Random isotopes in a harmonic square brush: the zero-point energy

Atoms of mass 1 on the infinite square brush (a square lattice of A sites, each with one B site hanging from it) have one displacement x each. An A site (1/2 of all) has 4 square bonds and 1 pendant bond, and a B site has 1 pendant bond. A bond costs ½K(x_i − x_j)², with K = 2 (square) and 1 (pendant), and each site has a tether x². Independently, with probability 1/5, each B atom has its mass multiplied by 4.
Bound the quantum ground-state energy per atom, e, with ħ = 1.

Bounds and ranges, including those in percent, are rounded outwards (lower ends down, upper ends up). Gaps and other percentages come from the printed bounds.

Let ξ = 1 or 1/4 be the factor on a B atom's inverse mass, so that ξ_k = ⟨ξᵏ⟩ = 0.85, 13/16, 0.803125, 205/256. With D the force-constant matrix in mass-weighted coordinates, e = ½ tr √D per atom. This is 1.2418998 to 1.2418999 if every ξ = 1, and 1.0272993 to 1.0272994 if every ξ = 1/4. It is jointly concave in the ξ's and, as a trace norm, jointly convex in their square roots. By Jensen's inequality, the uniform crystal with ξ = 0.85 gives e ≤ 1.208355, and that with ξ = 0.81 = ⟨√ξ⟩² gives e ≥ 1.198921. With Φ the force constants, D has the spectrum of D′ = √Φ M⁻¹ √Φ, which is linear in the ξ's. Raising one ξ lowers D′^(−1/2), and with it the slope of e in any other, so e is also concave in the probability. Two pure domains thus give e ≥ 4/5 × 1.2418998 + 1/5 × 1.0272993 ≥ 1.198979.

At most μ₀ = 1 mode per atom can have ω > 0. The moments μ_k = tr Dᵏ per atom are sums over closed walks on the atoms. Staying has the weight 11/m on A and 3/m on B, and stepping along a bond −K/m. Using one B atom j times brings a factor ξ_j:
μ₁ = 11/2 + (3/2)ξ₁ = 6.775
μ₂ = 137/2 + ξ₁ + (9/2)ξ₂ = 73.00625
μ₃ = 1859/2 + (33/2)ξ₁ + (9/2)ξ₂ + (27/2)ξ₃ = 122627/128
μ₄ = 26833/2 + 274ξ₁ + 67ξ₂ + 18ξ₃ + (81/2)ξ₄ = 35201857/2560

Now 2e sums ω over the modes, and μ_k sums ω²ᵏ. By Hölder's inequality, e ≤ ½√(μ₀μ₁) ≤ 1.3015 and e ≥ ½√(μ₁³/μ₂) ≥ 1.0319. Polynomials that are nonnegative for ω ≥ 0 and have no odd power beyond ω, summed over the modes, do better:
(ω − 2)²(ω − 3.5)²(ω² + 11ω + 37.25) = ω⁶ − 39.5ω⁴ + 850.3125ω² − 2329.25ω + 1825.25 ≥ 0, so 4658.5e ≤ 1825.25μ₀ + 850.3125μ₁ − 39.5μ₂ + μ₃, or e ≤ 1.2151.
ω(ω − 2)²(ω − 4)²(11ω³ + 132ω² + 556ω + 864) = 11ω⁸ − 456ω⁶ + 6576ω⁴ − 47360ω² + 55296ω ≥ 0, so 110592e ≥ 47360μ₁ − 6576μ₂ + 456μ₃ − 11μ₄, or e ≥ 1.1427.

Such polynomials with n double roots need the moments up to μ_2n, and the best roots are Gauss nodes. The moments are exact, from an expansion in the fluctuations of ξ with the listed number of terms.
n | μ_2n/μ_(2n−1) | terms | e ≥ | e ≤ | gap/upper bound | seconds from n − 1 to n
2 | 14.4 | 122 | 1.150 | 1.213 | 5.2% | 0.002
3 | 15.7 | 355 | 1.1843 | 1.2033 | 1.6% | 0.003
4 | 16.5 | 871 | 1.1910 | 1.2008 | 0.82% | 0.005
5 | 17.0 | 2039 | 1.1941 | 1.1995 | 0.45% | 0.007
6 | 17.4 | 4786 | 1.19687 | 1.19907 | 0.18% | 0.01
8 | 17.8 | 25108 | 1.198862 | 1.198984 | 0.010% | 0.06
10 | 18.1 | 124599 | 1.198970 | 1.198981 | 0.00092% | 0.3
The moments haven't caught up with the lower bound from uniform crystals, and 1.198979 ≤ e ≤ 1.198981.

The random mixture lies at most 0.00011% above two pure domains. At other probabilities, with n = 13 or the domains for the lower bound:
probability | μ₁ | μ₂ | e ≥ | e ≤ | excess over domains
0.1 | 6.8875 | 73.503125 | 1.220439 | 1.220440 | at most 0.000021%
0.25 | 6.71875 | 72.758 | 1.188249 | 1.188250 | at most 0.000028%
0.5 | 6.4375 | 71.515625 | 1.134599 | 1.134600 | at most 0.000040%
0.75 | 6.15625 | 70.273 | 1.080949 (domains) | 1.080950 | at most 0.000054%
0.9 | 5.9875 | 69.528125 | 1.048759 (domains) | 1.048760 | at most 0.000062%